The Hartree–Fock weight in divinyl ketone, from energy moments

Divinyl ketone, C₅H₆O, is the planar all-trans zigzag CH₂–CH–C(O)–CH–CH₂, numbered 1 to 5 in that order, with O6 on C3. Its chain bonds lie in the yz plane at ±30° to +y, with the even atoms towards +z, and all its angles are 120°. Its bonds, and their symmetric copies, are C1–C2 = 1.34, C2–C3 = 1.50, C3–O6 = 1.22 and C–H = 1.09 Å. Ĥ is the Coulomb Hamiltonian of 6 π electrons (38 more are frozen) in 6 orbitals: π₁² π₂² π₃² of Hartree–Fock (RHF) in cc-pVDZ, and the 3 virtual π combinations closest to the STO-3G space. Its rounded integrals define a finite-basis problem, not the continuum one. Energies are in mEh, with totals counted from E(RHF) = −267.671 Eh. The Fock levels are π₁ −544 (45% on O6), π₂ −385 (26% each on C2 and C4), π₃ −379 (24% on O6), π₄ 161 (28% on C3), π₅ 276 (26% each on C1 and C5) and π₆ 402 (35% on C3). Percentages are uncertified weights of orbitals on atoms and, below, of vectors in excitations i → a of the RHF determinant (only the largest are listed).

ψ is the lowest of 95 ¹A₁ states (in C₂v), with energy E₀. Bound w = |⟨Φ|ψ⟩|², for the RHF determinant Φ, from its Lanczos coefficients a_k (diagonal) and b_k, which encode its energy moments, and a sharp floor under the second level. Bounds are rounded outwards. Widths are taken from the printed bounds; other table entries, intermediate steps and diagnostics use unrounded values.

As exceptions, (V/D)², the share of the variance and the share of the slack come from the printed numbers.

The second ¹A₁ level (57% π₃ → π₄), rounded down, is β = 278. A verified Cholesky factorization of Ĥ − β plus a rank-one term proves that only ψ lies below it (this step needs the whole matrix, and is not timed below). So w is Φ's whole weight below 278. These are the heaviest excitations in ψ, each with the norm V and mean energy D of its part of ĤΦ, and the first-order weight (V/D)² (all uncertified):
excitation | coupling V | energy D | (V/D)² | weight in ψ
π₂ π₃ → π₄ π₅ | 85 | 940 | 0.0082 | 0.018
π₂ π₃ → π₅ π₆ | 88 | 1169 | 0.0057 | 0.0095
π₃² → π₄² | 58 | 653 | 0.0079 | 0.0088
π₁ π₃ → π₄ π₆ | 79 | 1124 | 0.0049 | 0.0086
π₂² → π₅² | 73 | 870 | 0.0070 | 0.0084

Their V² make up 50% of the variance, b₁² = 245.40². With a₁ = 0, Cantelli's inequality gives w ≥ 278²/(278² + 245.40²) ≈ 0.562. Next, a₂ = 831.49, so the Ritz values are 415.745 ∓ √(415.745² + 245.40²) = −67.02 and 898.51. As E₀ is below the first, averaging (Ĥ − 898.51)² in Φ gives w ≤ (245.40² + 898.51²)/965.53² ≈ 0.931 (Gauss). For the other side, the pivots of the Lanczos matrix minus β start from d₁ = −278, with d₂ = 831.49 − 278 + 245.40²/278 = 770.1. Closing the chain with a* = β + b₂²/d₂ = 278 + 380.93²/770.1 = 466.4 makes β an eigenvalue, with the levels −91, 278 and 1110.9 (Gauss–Radau) and the lowest eigenvector (1, −0.3706, 0.2533). No spectrum with these moments has less weight below β (Chebyshev–Markov–Stieltjes), so w ≥ 1/(1 + 0.3706² + 0.2533²) ≈ 0.832.

Repeating this for 7 steps (0.2 ms to find a_k and b_k), the lowest levels also enclose E₀ (Lehmann, Ritz). The last column uses the uncertified w = 0.8990:
k | a_k | b_k | d_k | a* | E₀ ≥ | E₀ ≤ | w ≥ | w ≤ | width/(1 − w)
1 | 0 | 245 | −278 | 61 | −216.7 | 0 | 0.562 | 1 | 4.3
2 | 831 | 381 | 770 | 466 | −91.0 | −67.0 | 0.832 | 0.931 | 0.98
3 | 1380 | 551 | 914 | 610 | −78.5 | −74.6 | 0.888 | 0.910 | 0.22
4 | 1385 | 730 | 775 | 964 | −77.10 | −76.09 | 0.8966 | 0.9039 | 0.072
5 | 1580 | 652 | 616 | 968 | −76.85 | −76.59 | 0.8985 | 0.9008 | 0.023
6 | 1373 | 595 | 405 | 1153 | −76.807 | −76.751 | 0.89885 | 0.89946 | 0.0060
7 | 1583 | 638 | 430 | 1224 | −76.801 | −76.788 | 0.89892 | 0.89907 | 0.0015

At k = 3, 50% of the slack is in the lower bound, whose spectrum puts 0.046 at 278. The true second level has 0.014, and the heaviest excited levels have 0.014 at 279 (57% π₃ → π₄), 0.024 at 596 (30% π₁ → π₆) and 0.011 at 851 (25% π₁² → π₄²), uncertified. Lowering β to 101 or −6 would leave w ≥ 0.845 or 0.644. Knowing E₀ = −76.80 would give Eckart's w ≥ 278/354.80 ≈ 0.783, and Gordon's w ≤ 1/(1 + (76.80/245.40)²) ≈ 0.911, and then [0.887, 0.903] at k = 2, [0.8975, 0.9000] at k = 3 and [0.89868, 0.89922] at k = 4.

Varying C3–O6, with new orbitals each time:
C3–O6 | b₁ | a₂ | b₂ | β | w ≥ (Cantelli) | w at k = 2 | w later | heaviest excitation
1.10 Å | 249 | 889 | 404 | 320 | 0.623 | [0.852, 0.937] | [0.9067, 0.9116] at k = 4 | 2.2% π₂ π₃ → π₄ π₅
1.22 Å | 245 | 831 | 381 | 278 | 0.562 | [0.832, 0.931] | [0.8985, 0.9008] at k = 5 | 1.8% π₂ π₃ → π₄ π₅
1.30 Å | 242 | 807 | 375 | 244 | 0.504 | [0.813, 0.929] | [0.8908, 0.8943] at k = 5 | 1.6% π₂ π₃ → π₄ π₅
1.50 Å | 227 | 792 | 363 | 163 | 0.340 | [0.762, 0.934] | [0.8797, 0.8825] at k = 6 | 1.7% π₃ → π₄

So w falls at each step from 1.10 Å to 1.50 Å.